Order of two Bloch levels at k = (1/2, 1/2, 0) in a rhombohedral lattice with space group R3m

A particle in the infinite continuum has H = −∇² + V, with

V = −0.5 C₁ + 0.3 C₂ − 0.2 C₃
C₁ = cos(x + z) + cos(y − z) + cos(x − y − z)
C₂ = sin(x + z) − sin(y − z) − sin(x − y − z)
C₃ = sin(x − 2z) − sin(y + 2z) − sin(x − y + 2z)

The coordinates are the phases bᵢ·r of the conventional cell's reciprocal basis, so ∇² = ∂x² + ∂x∂y + ∂y² + 0.75∂z², with energies in units of ħ²b₁²/2m. Reciprocal vectors G = (h, j, l) have integer entries with j + l − h divisible by 3, and |G|² = h² + hj + j² + 0.75l².

At Bloch vector k = (1/2, 1/2, 0), sector A is odd under (x, y, z) → (−y, −x, z). Sector B is even under (−y, −x, z). Bound their lowest levels, E_A and E_B, and Δ = E_B − E_A.

Bounds are rounded outwards (lower ones down, upper ones up), and each term in a sum's upper bound is rounded up. Percentages, and bounds on Δ for this V, come from the printed numbers.

Term by term V ≥ −(0.5×3 + 0.3×3 + 0.2×3) = −3, and subdividing the cell proves V ≥ v = −2.32.

Sector A has symmetrized waves of kinetic energy 0.75, 2.5, 2.5, …, of which seven are needed.

function | kinetic energy t | mean square
f₁ = sin(x/2 + y/2) | 0.75 | 1/2
f₂ = cos(3x/2 − y/2 − z) − cos(x/2 − 3y/2 − z) | 2.5 | 1
f₃ = sin(3x/2 − y/2 − z) − sin(x/2 − 3y/2 − z) | 2.5 | 1
f₄ = cos(3x/2 + y/2 + z) − cos(x/2 + 3y/2 − z) | 4 | 1
f₅ = sin(3x/2 + y/2 + z) + sin(x/2 + 3y/2 − z) | 4 | 1
f₆ = cos(3x/2 − y/2 + 2z) − cos(x/2 − 3y/2 + 2z) | 4.75 | 1
f₇ = cos(3x/2 + y/2 − 2z) − cos(x/2 + 3y/2 + 2z) | 6.25 | 1

C₁f₁ = (1/2) f₃ + (1/2) f₅
C₂f₁ = (1/2) f₂ − (1/2) f₄
C₃f₁ = (1/2) f₆ − (1/2) f₇
Vf₁ = 0.15 f₂ − 0.25 f₃ − 0.15 f₄ − 0.25 f₅ − 0.1 f₆ + 0.1 f₇

So f₁ has energy θ = 0.75, and squared couplings (after normalization) w₂ = 0.15²×2 = 0.045, w₃ = 0.25²×2 = 0.125, w₄ = 0.15²×2 = 0.045, w₅ = 0.25²×2 = 0.125, w₆ = 0.1²×2 = 0.02 and w₇ = 0.1²×2 = 0.02. W = V − v is nonnegative with mean 2.32 in f₁, so Cauchy–Schwarz gives W ≥ |Wf₁⟩⟨Wf₁|/⟨f₁, Wf₁⟩ (Aronszajn). This rank-one term lifts the lowest level of −∇² + v from −1.57 to at least E, for any E between that and the next level, 0.18, at which Σ w/(t + v − E) ≤ 2.32²/(E + 1.57) − 2.32. At E = 0 the left side is 0.17/0.18 + 0.17/1.68 + 0.02/2.43 + 0.02/3.93 ≤ 0.945 + 0.102 + 0.009 + 0.006 = 1.062 and the right is at least 1.108, so E_A ≥ 0. V averages 0 in f₃, so f₁ + u f₃ has energy (0.75 − u + 5 u²)/(1 + 2 u²), and u = 0.14 gives E_A ≤ 0.69.

Sector B starts at t = 0.75, 1, 1, …, of which ten are needed.

function | t | mean square
g₁ = cos(x/2 + y/2) | 0.75 | 1/2
g₂ = cos(x/2 − y/2 + z) | 1 | 1/2
g₃ = sin(x/2 − y/2 + z) | 1 | 1/2
g₄ = cos(3x/2 − y/2 − z) + cos(x/2 − 3y/2 − z) | 2.5 | 1
g₅ = sin(3x/2 − y/2 − z) + sin(x/2 − 3y/2 − z) | 2.5 | 1
g₆ = sin(x/2 − y/2 − 2z) | 3.25 | 1/2
g₇ = cos(3x/2 + y/2 + z) + cos(x/2 + 3y/2 − z) | 4 | 1
g₈ = sin(3x/2 + y/2 + z) − sin(x/2 + 3y/2 − z) | 4 | 1
g₉ = sin(3x/2 − y/2 + 2z) + sin(x/2 − 3y/2 + 2z) | 4.75 | 1
g₁₀ = sin(3x/2 + y/2 − 2z) − sin(x/2 + 3y/2 + 2z) | 6.25 | 1

C₁g₁ = g₂ + (1/2) g₄ + (1/2) g₇
C₂g₁ = g₃ − (1/2) g₅ + (1/2) g₈
C₃g₁ = g₆ − (1/2) g₉ + (1/2) g₁₀
Vg₁ = −0.5 g₂ + 0.3 g₃ − 0.25 g₄ − 0.15 g₅ − 0.2 g₆ − 0.25 g₇ + 0.15 g₈ + 0.1 g₉ − 0.1 g₁₀

Here θ = 0.75, and w₂ = 0.5² = 0.25, w₃ = 0.3² = 0.09, w₄ = 0.25²×2 = 0.125, w₅ = 0.15²×2 = 0.045, w₆ = 0.2² = 0.04, w₇ = 0.25²×2 = 0.125, w₈ = 0.15²×2 = 0.045, w₉ = 0.1²×2 = 0.02 and w₁₀ = 0.1²×2 = 0.02. Now W has mean 2.32, and E = −1.34 lies between −1.57 and −1.32. The sum is 0.34/0.02 + 0.17/1.52 + 0.04/2.27 + 0.17/3.02 + 0.02/3.77 + 0.02/5.27 ≤ 17.000 + 0.112 + 0.018 + 0.057 + 0.006 + 0.004 = 17.197, against 2.32²/0.23 − 2.32 ≥ 21.081, so E_B ≥ −1.34. V averages 0 in g₂, so g₁ + u g₂ has energy (0.75 − u + u²)/(1 + u²), and u = 0.78 gives E_B ≤ 0.36.

So far −2.03 ≤ Δ ≤ 0.36, which leaves the order open. Now let P project on a sector's n functions of least kinetic energy, listed above or not. Ritz's upper bound ignores the rest. Schur's lower bound keeps the couplings to them, but lowers V to −2.32 among them. Aronszajn's lowers W = V + 2.32 ≥ 0 to WP(PWP)⁻¹PW, and also bounds the second level, which Temple's inequality needs.

sector | n | Ritz (upper) | Schur | Aronszajn | Temple | (upper − best lower)/splitting | time
A | 1 | 0.75 | −0.07 | 0.00 | no bound | 131% | 3 ms
A | 3 | 0.66 | 0.48 | 0.49 | 0.41 | 30% | 3 ms
A | 7 | 0.597 | 0.572 | 0.574 | 0.550 | 4.0% | 3 ms
A | 16 | 0.5832 | 0.5813 | 0.5814 | 0.5771 | 0.31% | 4 ms
A | 36 | 0.581892 | 0.581789 | 0.581792 | 0.581281 | 0.017% | 7 ms
A | 81 | 0.58180594 | 0.58180552 | 0.58180553 | 0.58180136 | 7.1×10⁻⁵% | 15 ms
B | 1 | 0.75 | −1.49 | −1.34 | no bound | 364% | 5 ms
B | 3 | 0.25 | −0.37 | −0.28 | no bound | 92% | 5 ms
B | 7 | 0.15 | −0.16 | −0.10 | −0.70 | 44% | 5 ms
B | 17 | 0.023 | 0.001 | 0.003 | −0.091 | 3.5% | 7 ms
B | 38 | 0.00819 | 0.00746 | 0.00749 | 0.00010 | 0.12% | 9 ms
B | 84 | 0.0075847 | 0.0075765 | 0.0075767 | 0.0074218 | 0.0014% | 22 ms

Hence −0.57422924 ≤ Δ ≤ −0.57422083, and B is lower. Among all the levels at this k (uncertified), E_A is band 2 and E_B is band 1.

First-order perturbation theory gives Δ = 0, missing the splitting. Second order gives 0.75 − 0.17/1.75 − 0.17/3.25 − 0.02/4 − 0.02/5.5 ≈ 0.592 for A, which is provably too high, by about 1.8% of |Δ|. For B it gives 0.75 − 0.34/0.25 − 0.17/1.75 − 0.04/2.5 − 0.17/3.25 − 0.02/4 − 0.02/5.5 ≈ −0.784, which is provably too low, by about 138% of |Δ|.

With λV in place of V, the two unrounded second-order sums predict Δ ≈ −1.376 λ².

λ | predicted | certified Δ
−1 | −1.38 | [−0.397, −0.396]
0.25 | −0.0860 | [−0.0754, −0.0753]
0.5 | −0.344 | [−0.225, −0.224]
1 | −1.38 | [−0.575, −0.574]
2 | −5.50 | [−1.29, −1.28]
4 | −22.0 | [−2.41, −2.40]